Contact forces on a line: energy bounds for AAAABC with masses 4 : 1 : 1

Particles on a continuous line, at zero total momentum, have H = Σpᵢ²/2mᵢ − Σgᵢⱼ δ(xᵢ − xⱼ), with ħ = 1, masses m_A = 4, m_B = 1 and m_C = 1, and couplings g_AA = 2, g_AB = 2, g_AC = 1 and g_BC = 1. Like particles are bosons. Bound the bottom E of the spectrum of AAAABC, and test its stability.

Bounds given as decimals are rounded outwards (lower ones down, upper ones up), and decimal values of ε down. Percentages come from the printed numbers.

Pairs. If the kinetic energy is shared out as Σaᵢⱼpᵢⱼ², with pᵢⱼ conjugate to xᵢ − xⱼ, each attractive pair contributes at least −g²/4a. With μ the reduced mass, the naive a = 1/(10μ) drops the pairs' overall motion, and Hall and Post's a = (mᵢ + mⱼ)/(2μΣm) does not. Their optimized version also mixes spectators' momenta into each pᵢⱼ (particles are numbered alphabetically). Percentages are gaps to the best upper bound, relative to its size.
The attractive pairs AA, AB, AC and BC get a = (1/20, 1/8, 1/8, 1/5) and E ≥ 6 × (−20) + 4 × (−8) + 4 × (−2) − 5/4 = −645/4 (140%), or a = (1/9, 25/144, 25/144, 1/9) and E ≥ 6 × (−9) + 4 × (−144/25) + 4 × (−36/25) − 9/4 = −1701/20 (26%). With p₁₂ = (p₁ − p₂)/2, p₁₅ = (p₁ − p₅)/2 + (13/44)(p₂ + p₃ + p₄) + (3/11)p₆, p₁₆ = (p₁ − p₆)/2 + (37/92)(p₂ + p₃ + p₄) + (9/23)p₅ and p₅₆ = (p₅ − p₆)/2 + (6/29)(p₁ + p₂ + p₃ + p₄), the shares can be a = (0.11618, 0.18057, 0.13165, 0.15036), rounded down, and E ≥ −83.06 (23%).

Orderings. Cut space into the orderings of the particles, and split each contact's g into shares y and y′ for the two orderings that meet there. In one ordering, give the particles numbers u that step up by y from left to right. Completing the squares |∂ᵢΨ + 2mᵢuᵢΨ|², with Σmu shifted to 0, absorbs those shares and leaves the energy ε = −2[Σmu² − (Σmu)²/Σm], so E ≥ min ε. One choice is y = g/2. Another is Barta's, 2mᵢuᵢ = −∂ᵢ ln ψ for ψ = exp(−Σκᵢⱼ|xᵢ − xⱼ|) with κ = μg, and then ε is ψ's local energy. Mirror images are counted together.
Here κ = 4 (AA), 8/5 (AB), 4/5 (AC) and 1/2 (BC).
ordering | ε for y = g/2 | 2mu from ψ | its ε
AAAABC | −2417/36 | −72/5, −32/5, 8/5, 48/5, 59/10, 37/10 | −67.13
AAAACB | −233/4 | −72/5, −32/5, 8/5, 48/5, 27/10, 69/10 | −70.33
AAABAC | −3113/36 | −72/5, −32/5, 8/5, 27/10, 64/5, 37/10 | −62.33
AAABCA | −313/4 | −72/5, −32/5, 8/5, 27/10, 21/10, 72/5 | −63.13
AAACAB | −1913/36 | −72/5, −32/5, 8/5, 11/10, 56/5, 69/10 | −1429/20
AAACBA | −2657/36 | −72/5, −32/5, 8/5, 11/10, 37/10, 72/5 | −64.73
AABAAC | −3305/36 | −72/5, −32/5, −1/2, 24/5, 64/5, 37/10 | −61.37
AABACA | −337/4 | −72/5, −32/5, −1/2, 24/5, 21/10, 72/5 | −62.17
AABCAA | −2897/36 | −72/5, −32/5, −1/2, 1/2, 32/5, 72/5 | −62.33
AACAAB | −1865/36 | −72/5, −32/5, −1/2, 16/5, 56/5, 69/10 | −71.93
AACABA | −2633/36 | −72/5, −32/5, −1/2, 16/5, 37/10, 72/5 | −65.21
ABAAAC | −2993/36 | −72/5, −37/10, −16/5, 24/5, 64/5, 37/10 | −257/4
ABAACA | −305/4 | −72/5, −37/10, −16/5, 24/5, 21/10, 72/5 | −1301/20
ACAAAB | −217/4 | −72/5, −21/10, −24/5, 16/5, 56/5, 69/10 | −71.77
BAAAAC | −2177/36 | −69/10, −56/5, −16/5, 24/5, 64/5, 37/10 | −70.97
Halving is limited by AABAAC, where u = (0, 1, 2, 3, 4, 9/2) and E ≥ −2[513/4 − (77/2)²/18] = −3305/36 (36%). Barta's choice is limited by AACAAB, and gives E ≥ −71.93 (6.9%).

Best shares. Maximizing min ε, with y + y′ ≥ g at each contact, is a convex problem, whose solution is rounded here. The last column compares its multipliers with the orderings' probabilities in the best one-term trial state shown below, each rounded so that they add up to 1.
ordering | y | ε | probability
AAAABC | 1, 1, 1, 1.647, −0.819 | −67.32 | 0.154 / 0.162
AAAACB | 1, 1, 1, 0.189, 1.819 | −67.32 | 0.096 / 0.087
AAABAC | 1, 1, 1.179, 0.353, 0.297 | −67.34 | 0.085 / 0.094
AAABCA | 1, 1, 1.19, −0.182, 0.703 | −67.32 | 0.023 / 0.024
AAACAB | 1, 1, 0.376, 0.811, 1.769 | −67.33 | 0.051 / 0.046
AAACBA | 1, 1, 0.313, 1.182, 0.231 | −67.30 | 0.021 / 0.022
AABAAC | 1, 0.709, 0.821, 1, 0.302 | −67.31 | 0.077 / 0.085
AABACA | 1, 0.708, 0.81, 0.5, 0.698 | −67.34 | 0.020 / 0.022
AABCAA | 1, 0.716, 0.5, 0.5, 1 | −67.31 | 0.016 / 0.017
AACAAB | 1, 0.554, 0.624, 1, 1.772 | −67.32 | 0.046 / 0.042
AACABA | 1, 0.512, 0.687, 1.284, 0.228 | −67.36 | 0.019 / 0.020
ABAAAC | 0.238, 1.291, 1, 1, 0.298 | −67.33 | 0.091 / 0.098
ABAACA | 0.226, 1.292, 1, 0.488, 0.702 | −67.31 | 0.024 / 0.025
ACAAAB | 0.727, 0.446, 1, 1, 1.774 | −67.33 | 0.058 / 0.052
BAAAAC | 1.762, 1, 1, 1, 0.273 | −67.33 | 0.219 / 0.204
So E ≥ −67.36, and with six decimals in y, E ≥ −67.320 (0.073%, 0.1 s).

Upper bounds. The state exp(−Σ c × gap between neighbours) is continuous if each rate c depends only on the two groups that the gap separates, and an ordering then has weight Π1/c, as does its mirror image.
Barta's ψ has c = 72/5 (A|AAABC), 69/10 (B|AAAAC), 37/10 (C|AAAAB), 104/5 (AA|AABC), 181/10 (AB|AAAC), 33/2 (AC|AAAB), 48/5 (BC|AAAA), 96/5 (AAA|ABC) and 213/10 (AAB|AAC), and the weighted mean of its unrounded ε gives E ≤ −67.17. A sum of six such terms gives −67.271 (12 s).

Result. The same method bounds the fragments, whose energies are the break-up thresholds. For the whole cluster, −67.320 ≤ E ≤ −67.271. The thresholds obey E(AAAAB) ≥ −59.296, E(AAAAC) ≥ −45.719, E(AAAA) + E(BC) ≥ −40.250 and E(AAABC) ≥ −32.305, and the rest are no lower than the last, so AAAABC is stable by at least 7.9.